Band bottom of a body-centred cubic array of quantum dots with space group I4̄3m

A particle in the infinite continuum has H = −∇²/(4π²) + V. The cell is spanned by perpendicular vectors of length 1, with the extra translation (1/2, 1/2, 1/2). With centres in fractional coordinates, V = −10 in balls of radius 0.17 centred at (0.2, 0.2, 0.2), (0.2, 0.8, 0.8), (0.3, 0.3, 0.7) and (0.3, 0.7, 0.3); and V = 0 elsewhere. Bound its least energy E₀.

Bounds are rounded outwards (lower ones down, upper ones up), and each term in a sum's upper bound is rounded up. Percentage widths come from the printed numbers.

The balls fill f = 8×(4π/3)×0.17³ ≈ 0.16464 of the cell. So ⟨V⟩ ≈ −1.6464, its variance is σ² ≈ 13.75, and −10 ≤ E₀ ≤ −1.64. Wave vectors are listed in the reciprocal basis, so exp(2πi G·r) is periodic for integers G = (h, j, l) with h + j + l even, and |G|² = h² + j² + l². The ground state is periodic, and every wave but the constant has kinetic energy t = |G|² ≥ 2. Temple's bound fails, since 2 − 10 doesn't exceed ⟨V⟩. Capping all those t at 2 lowers H to 2 + V minus 2 times the projector on the constant. So E is a lower bound if 2 + V − E is positive, with harmonic mean at least 2. At E = −8.4 that mean is 1/(0.16464/0.4 + 0.83536/10.4) ≈ 2.033.

The Fourier coefficients are V(G) = V f F S, where F = 3(sin x − x cos x)/x³ at x = 2π|G| × radius, and S is the mean of exp(−2πi G·r) over the centres. Let w sum |V(G)|² over a set of equivalent G, so that by Parseval the w total σ². Off the constant, H ≥ t − 10, so by the Schur complement any E below −8 with Σ w/(t − 10 − E) ≤ ⟨V⟩ − E is a lower bound. Try E = −8.07, with F and w calculated from unrounded values:

G | count | t | x | F | S | w | w/(t − 1.93) ≤
(1, 1, 0) | 12 | 2 | 1.51 | 0.790 | 0.095 | 0.1849 | 2.642
(2, 0, 0) | 6 | 4 | 2.14 | 0.612 | −0.809 | 3.987 | 1.927
(2, 1, 1) | 24 | 6 | 2.62 | 0.463 | −0.077 + 0.532i | 4.028 | 0.990
(2, 2, 0) | 12 | 8 | 3.02 | 0.339 | 0.655 | 1.605 | 0.265
(3, 1, 0) | 24 | 10 | 3.38 | 0.237 | −0.25 | 0.229 | 0.029
(2, 2, 2) | 8 | 12 | 3.70 | 0.154 | −0.530 + 0.203i | 0.166 | 0.017
(3, 2, 1) | 48 | 14 | 4.00 | 0.088 | 0.202 − 0.329i | 0.149 | 0.013
(4, 0, 0) | 6 | 16 | 4.27 | 0.035 | 0.309 | 0.00192 | 0.001

The remaining 3.40, or 25% of σ², has t ≥ 18 and adds at most 0.212. The total, 6.096, is under ⟨V⟩ − E ≥ 6.423, so E₀ ≥ −8.07, which beats −8.4.

In real space, cut out a ball of radius 0.259 around each dot, with a free (Neumann) wall, which can only lower the energy. These don't overlap, and H ≥ 0 between them. At E = −5.46 the radial solution sin(qr)/r has q ≈ 13.388, no node, and u′/u ≈ −17.28 at r = 0.17. The outer solution, with decay rate 14.68 and no slope at the wall, has the lower value −17.29 there. Joined, they make a positive u with Hu ≥ Eu, so E₀ ≥ −5.46, which is better than −8.07.

Now keep all waves below t = Λ, and write [g] for a function's matrix in them. Schur's bound subtracts ([V²] − [V]²)/(Λ − 10 − E) from [V]. Capping the kinetic energy at Λ replaces [V] by [1/(Λ + V − E)]⁻¹ − Λ + E, since a positive g is at least [1/g]⁻¹. Either way, E is a lower bound if t plus that matrix has no eigenvalue below E.

waves | Λ | Ritz (upper) | Schur | capped | width/(⟨V⟩ − E₀) | time
1 | 2 | −1.64 | −9.71 | −8.40 | 191% | 3 ms
13 | 4 | −2.16 | −9.38 | −6.98 | 136% | 4 ms
55 | 10 | −4.75 | −6.78 | −5.66 | 26% | 14 ms
141 | 18 | −5.07 | −5.58 | −5.41 | 9.6% | 67 ms
381 | 34 | −5.14 | −5.31 | −5.29 | 4.2% | 0.6 s
959 | 62 | −5.194 | −5.244 | −5.240 | 1.3% | 7.3 s

So −5.240 ≤ E₀ ≤ −5.194. The table's percentages take ⟨V⟩ − E₀ as 3.5476. From 141 waves on, the width falls about as Λ^−1.6. The Ritz state has kinetic energy 3.0, and 82% of its weight in the balls, which fill 16%.

Second-order perturbation theory has Σw/t ≈ 0.092 + 0.997 + 0.671 + 0.201 + 0.023 + 0.014 + 0.011 + 0.0001, plus at most 0.189. Its energy, in [−3.85, −3.65], is provably too high.

At other strengths:

V scaled by | ⟨V⟩ | capped, one wave | E₀ from 381 waves
−1 | 1.65 | 0.28 | [0.690, 0.719]
0.25 | −0.41 | −1.20 | [−0.584, −0.576]
1 | −1.65 | −8.40 | [−5.29, −5.14]
4 | −6.59 | −38.35 | [−33.81, −33.22]